The muonic ion pμμ with rounded masses: from a local energy fitted at a few configurations to a proof

Particles 1, 2 and 3 move with masses 1, 1 and 9 and charges −1, −1 and 1, and their centre of mass is at rest. The distances of 1 and 2 from 3 are a and b, and from each other u. Throughout, ∇² stands for Σ∇ᵢ²/mᵢ and ∇f·∇g for Σ∇ᵢf·∇ᵢg/mᵢ, summed over the moving particles. E is the ground-state energy. In units with ħ = 1, in which the Coulomb energy of unit charges at unit distance is 1,
  H = −∇²/2 + V, with V = −1/a − 1/b + 1/u.
A large variational calculation gives E ≈ −0.47253 (computed), and the continuum starts at −0.45. The task is to prove a lower bound without a basis set.

The configurations are |a − b| ≤ u ≤ a + b. The cosines of the triangle's angles at 1, 2 and 3 are c₁ = (a² + u² − b²)/(2au), c₂ = (b² + u² − a²)/(2bu) and c = (a² + b² − u²)/(2ab). The lowest state is unique and has no nodes, so it is a function of a, b and u that is symmetric in a and b. With Δ = ∇²,
  |∇a|² = 10/9, |∇b|² = 10/9, |∇u|² = 2, ∇a·∇b = c/9, ∇a·∇u = c₁, ∇b·∇u = c₂, Δa = 20/(9a), Δb = 20/(9b), Δu = 4/u.

The local energy of φ = exp(−S) is
  W = Hφ/φ = V + ΔS/2 − |∇S|²/2.
For any state ψ of this form, integration by parts gives ⟨ψ|H − W|ψ⟩ = ∫|∇ψ − ψ∇φ/φ|²/2 ≥ 0, so E ≥ inf W (Barta's inequality). Here S must be finite inside the region. It may have cusps, but no kink across a surface, which would add a delta function to W. It is easy to choose the coefficients that maximize the lowest W on a sample of configurations, but that proves nothing, since the optimum tends to push W down wherever it is not sampled. So minimize W numerically to find a counterexample, a simple configuration where W is lower, add it to the sample, and optimize again. The coefficients are rounded one at a time, optimizing the rest again. Rounding can lower W a little. The final bound is a round number just below inf W, and its gap to E comes from the printed numbers. Where W can diverge, the constraint is that its leading coefficient is not negative. Limits are for ε → 0⁺.

Take S = α(a + b) + βu + γ(ln(10 + a) + ln(10 + b)) + δ ln(30 + a² + b²) + η(ln(3 + a) + ln(3 + b)), for which
  ∂S/∂a = α + γ/(10 + a) + η/(3 + a) + 2δa/(30 + a² + b²),
  ∂S/∂b = α + γ/(10 + b) + η/(3 + b) + 2δb/(30 + a² + b²),
  ∂S/∂u = β,
  ΔS = 20α/(9a) + 20α/(9b) + 4β/u + 20γ/(9a(10 + a)) − 10γ/(9(10 + a)²) + 20γ/(9b(10 + b)) − 10γ/(9(10 + b)²) + 20η/(9a(3 + a)) − 10η/(9(3 + a)²) + 20η/(9b(3 + b)) − 10η/(9(3 + b)²) + 40δ/(3(30 + a² + b²)) − 40δa²/(9(30 + a² + b²)²) − 40δb²/(9(30 + a² + b²)²) − 8δabc/(9(30 + a² + b²)²).
The last three terms of S were picked by scanning about 17 simple ones, with constants sized from the variational wave function. That scan already optimized S over all configurations, and proved E ≥ −0.569 with
  S = −0.2(a + b) − 0.037u + 21(ln(10 + a) + ln(10 + b)) − 2 ln(30 + a² + b²) − 3(ln(3 + a) + ln(3 + b)).
Here the coefficients are found again from a sample, and the known optimum's gap to E sets how finely to round, and when to stop.

Begin with a sample of typical configurations, drawn at random from the variational wave function and moved to the nearest points of a coarse grid:
  a = 5, b = 1, u = 6 (in line on opposite sides of 3): W ≈ −1.0333 + 1.3333α + 0.33333β + 0.10876γ + 0.10133δ + 0.26215η − (α + β + 0.078788γ + 0.10714δ + 0.1875η)² − (0.013401γ − 0.078967δ + 0.069096η)²
  a = 6.9, b = 0.9, u = 7 (93° apart as seen from 3): W ≈ −1.1132 + 1.3956α + 0.28571β + 0.11617γ + 0.067536δ + 0.29063η − (1.0516α + 0.55453β + 0.079353γ + 0.1046δ + 0.18794η)² − (0.83216β − 0.0079956γ + 0.037564δ − 0.038148η)² − (0.015236γ − 0.07158δ + 0.072693η)²
  a = 3, b = 3, u = 4 (84° apart as seen from 3): W ≈ −0.4167 + 0.7407α + 0.5β + 0.05041γ + 0.1213δ + 0.09259η − (1.06α + 0.629β + 0.08153γ + 0.1325δ + 0.1767η)² − (0.7774β)²
  a = 8.4, b = 2.4, u = 10 (126° apart as seen from 3): W ≈ −0.43571 + 0.59524α + 0.2β + 0.039271γ + 0.048166δ + 0.07401η − (1.0227α + 0.83814β + 0.069027γ + 0.10388δ + 0.13955η)² − (0.54545β − 0.0029845γ + 0.01281δ − 0.011062η)² − (0.013945γ − 0.059853δ + 0.051686η)²
  a = 5.4, b = 1.4, u = 6 (109° apart as seen from 3): W ≈ −0.7328 + 0.9994α + 0.3333β + 0.07636γ + 0.09085δ + 0.1683η − (1.037α + 0.7229β + 0.07915γ + 0.1154δ + 0.1796η)² − (0.691β − 0.003722γ + 0.02138δ − 0.01768η)² − (0.01162γ − 0.06675δ + 0.05519η)²
  a = 4.4, b = 0.4, u = 4 (in line on the same side of 3): W ≈ −2.4773 + 3.0303α + 0.5β + 0.27681γ + 0.11662δ + 0.79291η − (1.1055α + 0.091538γ + 0.10716δ + 0.23728η)² − (β − 0.013355γ + 0.080775δ − 0.079491η)²

Round 1. The best coefficients for the sample are about η = 4, δ = −7.5, γ = −35, β = −0.15 and α = 3.43, and the lowest W in it is then −0.461. That is above the computed E, so W must be lower somewhere else.
A counterexample is a = 1/ε + 2, b = 1/ε, u = 2 (both far away, in line on the same side of 3), where
  W → −11α²/9 − β² + β + 1/2.
With these coefficients that is −14.1. Add it to the sample.

Round 2. The best coefficients for the sample are about η = −3.6, δ = −5.5, γ = 13, β = −0.082 and α = 0.853, and the lowest W in it is then −0.478.
A counterexample is a = 8020, b = 20, u = 8000 (in line on the same side of 3), where
  W ≈ −0.05 + 0.055694α + 0.00025β + 0.0012346γ + 0.000000069081δ + 0.0013653η − (1.1055α + 0.018495γ + 0.00013819δ + 0.024102η)² − (β − 0.016604γ + 0.00012438δ − 0.021677η)².
With these coefficients that is −1.241. Add it to the sample.

Round 3. The best coefficients for the sample are about η = −4.8, δ = −4.9, γ = 22, β = −0.052 and α = 0.292, and the lowest W in it is then −0.488.
A counterexample is a = 2 + ε, b = ε, u = 2 (particle 2 at 3, in line on the same side of 3), where
  εW → 10α/9 + γ/9 + 10η/27 − 1.
With these coefficients that is −0.0089, so W → −∞. Add it to the sample.

Round 4. The best coefficients for the sample are about η = −4.7, δ = −4.9, γ = 22, β = −0.064 and α = 0.275, and the lowest W in it is then −0.488.
A counterexample is a = 74, b = 4, u = 70 (in line on the same side of 3), where
  W ≈ −0.2492 + 0.2928α + 0.02857β + 0.01711γ + 0.0008027δ + 0.02845η − (1.106α + 0.04606γ + 0.01562δ + 0.08615η)² − (β − 0.02976γ + 0.01268δ − 0.06494η)².
With these coefficients that is −0.857. Add it to the sample.

Round 5. The best coefficients for the sample are about η = −3.3, δ = −3.2, γ = 21, β = −0.014 and α = −0.095, and the lowest W in it is then −0.511.
A counterexample is a = 2, b = 2, u = 4 (in line on opposite sides of 3), where
  W ≈ −0.75 + 1.111α + 0.5β + 0.08488γ + 0.1644δ + 0.1778η − (α + β + 0.08333γ + 0.1053δ + 0.2η)².
With these coefficients that is −0.608. Add it to the sample.

Round 6. The best coefficients for the sample are about η = −0.56, δ = −1.2, γ = 14, β = −0.12 and α = −0.122, and the lowest W in it is then −0.528.
A counterexample is a = 5, b = 1, u = 4 (in line on the same side of 3), where
  W ≈ −0.95 + 1.3333α + 0.5β + 0.10876γ + 0.099915δ + 0.26215η − (1.1055α + 0.087103γ + 0.11845δ + 0.20729η)² − (β − 0.012121γ + 0.071429δ − 0.0625η)².
With these coefficients that is −0.715. Add it to the sample.

Round 7. The best coefficients for the sample are about η = −2.9, δ = −2.5, γ = 19, β = −0.049 and α = −0.029, and the lowest W in it is then −0.561.
No configuration is much lower now. With S = −0.029(a + b) − 0.049u + 19(ln(10 + a) + ln(10 + b)) − 2.5 ln(30 + a² + b²) − 2.9(ln(3 + a) + ln(3 + b)), the inequality W ≥ −0.58, with its denominators cleared, was verified rigorously for all configurations by Bernstein subdivision. That proves E ≥ −0.58, which leaves a gap of 0.11 to the computed E. This bound is worse than the −0.569 that the scan had already proved. Without rounding, the lowest W in the sample could reach −0.558 (computed). So no coefficients can give more than about that, and the rest of the gap needs more terms.